The transverse-field Ising model on a 10-site fragment of the face-centred cubic lattice, at Γ = 1.5

With Pauli matrices on 10 sites, H = C − Γ Σ Xᵢ and C = Σ J ZᵢZⱼ over 15 bonds:
J = 2 on 7–10
J = 1 on 1–4, 2–5, 2–6, 5–6
J = −1 on 1–2, 2–3, 3–5, 3–6, 5–8, 5–9, 6–8, 6–9, 8–9, 9–10
Bound the lowest energy E₀.

Bounds are rounded outwards (lower ones down, upper ones up), and the values g(b) are rounded down before they are summed. Errors come from the printed bounds.

C is least, −12, in 2 configurations, such as {1,2,7} down, which frustrates 2–3, 5–6. So −12 − 10×1.5 = −27 ≤ E₀ ≤ −15, the energy with every X = 1. Give each site half of its bonds' energy, of size at most ½Σ|J|. Xᵢ anticommutes with that, so E₀ ≥ −√(1.5² + 0.5²) − 2×√(1.5² + 1²) − 3×√(1.5² + 1.5²) − 2×√(1.5² + 2²) − 2×√(1.5² + 2.5²) ≥ −22.382.

No off-diagonal element is positive, so E₀ ≥ min Hψ/ψ over configurations, for any ψ > 0 (Barta). Take ψ = r^(C/2) with r = 0.771. If flipping site i raises C by 2bᵢ, then Hψ/ψ = Σ g(bᵢ) with g(b) = −b/2 − 1.5×0.771ᵇ, which is at least −2.909 at b = 5, −2.531 at 4, −2.188 at 3, −1.892 at 2, −1.657 at 1, −1.5 at 0, −1.446 at −1, −1.524 at −2, −1.773 at −3, −2.245 at −4, −3.006 at −5. The worst configuration at each value of C:
C | configurations | down spins of the worst | Hψ/ψ
−12 | 2 | {1,2,7} | g(4) + 4g(3) + 3g(2) + 2g(1) ≥ −20.273
−10 | 10 | {1,2,4,7} | g(4) + 4g(3) + 2g(2) + g(1) + g(0) + g(−1) ≥ −19.67
−8 | 28 | {2,7} | g(4) + 4g(3) + g(2) + g(1) + g(0) + g(−1) + g(−2) ≥ −19.302
−6 | 68 | {3,4,5,6,8,9} | 3g(3) + 3g(2) + 2g(1) + g(−2) + g(−3) ≥ −18.851
−4 | 134 | {3,4,7} | g(4) + 2g(3) + 2g(2) + g(1) + 2g(−1) + g(−2) + g(−3) ≥ −18.537
−2 | 190 | {1,3,7} | g(4) + 2g(3) + g(2) + g(1) + g(0) + 2g(−1) + g(−3) + g(−4) ≥ −18.866
0 | 200 | {1,3,4,7} | g(4) + 2g(3) + g(2) + 3g(−1) + g(−2) + g(−3) + g(−4) ≥ −18.679
2 | 168 | {3,4,7,8} | g(3) + 3g(2) + g(1) + g(−2) + 4g(−3) ≥ −18.137
4 | 110 | {1,2,5,6,7} | g(3) + 2g(2) + g(1) + g(0) + g(−1) + g(−2) + g(−3) + 2g(−5) ≥ −19.884
6 | 54 | {2,4,5,6,7} | g(3) + g(2) + g(1) + 2g(0) + g(−1) + g(−3) + g(−4) + 2g(−5) ≥ −20.213
8 | 28 | {2,5,6,7} | g(3) + g(2) + g(0) + 2g(−1) + g(−2) + g(−3) + g(−4) + 2g(−5) ≥ −20.026
10 | 20 | {1,3,4,7,8,9} | g(2) + g(1) + 2g(−1) + 2g(−2) + g(−3) + g(−4) + 2g(−5) ≥ −19.519
12 | 10 | {1,3,8,9} | g(1) + g(0) + g(−1) + 2g(−2) + 2g(−3) + g(−4) + 2g(−5) ≥ −19.454
14 | 2 | {1,3,4,8,9} | 2g(−1) + 3g(−2) + 2g(−3) + g(−4) + 2g(−5) ≥ −19.267
So Barta's bound is E₀ ≥ −20.273.

The eigenvector certifies −17.95128 ≤ E₀ ≤ −17.95127. It has mean X ≈ 0.78, and weight ≈ 0.12 on the 2 minima of C. Optimized Barta and Rayleigh bounds, with sizes counted after symmetry, and errors from that upper end relative to the 2.95127 that it gains below −15:
  log ψ ∝ C (1 parameter): −20.258 (78%) and −17.730 (7.5%)
  a weight per bond (11 parameters): −18.843 (30%) and −17.827 (4.2%)
  + ZᵢZⱼ at distance 2 (21 parameters, 0.1 s): −18.373 (14%) and −17.927 (0.82%)
  + all ZᵢZⱼ (37 parameters): −18.230 (9.4%) and −17.9415 (0.33%)
  + any function of each bᵢ (46 parameters, 0.2 s): −18.114 (5.5%) and −17.9474 (0.13%)
Minimizing ⟨H⟩ subject only to ⟨O†O⟩ ≥ 0 needs no enumeration. It gives −18.277 (11%; 120 moments) with O spanned by 1 and single Paulis, −18.277 (11%; 241 moments) with bond ZZ too and −17.969 (0.60%; 1311 moments, 0.7 s) with all bond strings.

The two simple lower bounds at other fields, each retuned, with wC shared out among the sites and the rest bounded by C's minimum:
Γ | w | anticommutation ≥ | r | Barta ≥ | E₀ ≤
0.25 | 0.15 | −13.74 | 0.53 | −12.65 | −12.15
1 | 0.7 | −18.93 | 0.712 | −16.65 | −14.61
3 | 1 | −34.45 | 0.8604 | −33.12 | −31.41
10 | 1 | −101.46 | 0.9523 | −101.03 | −100.43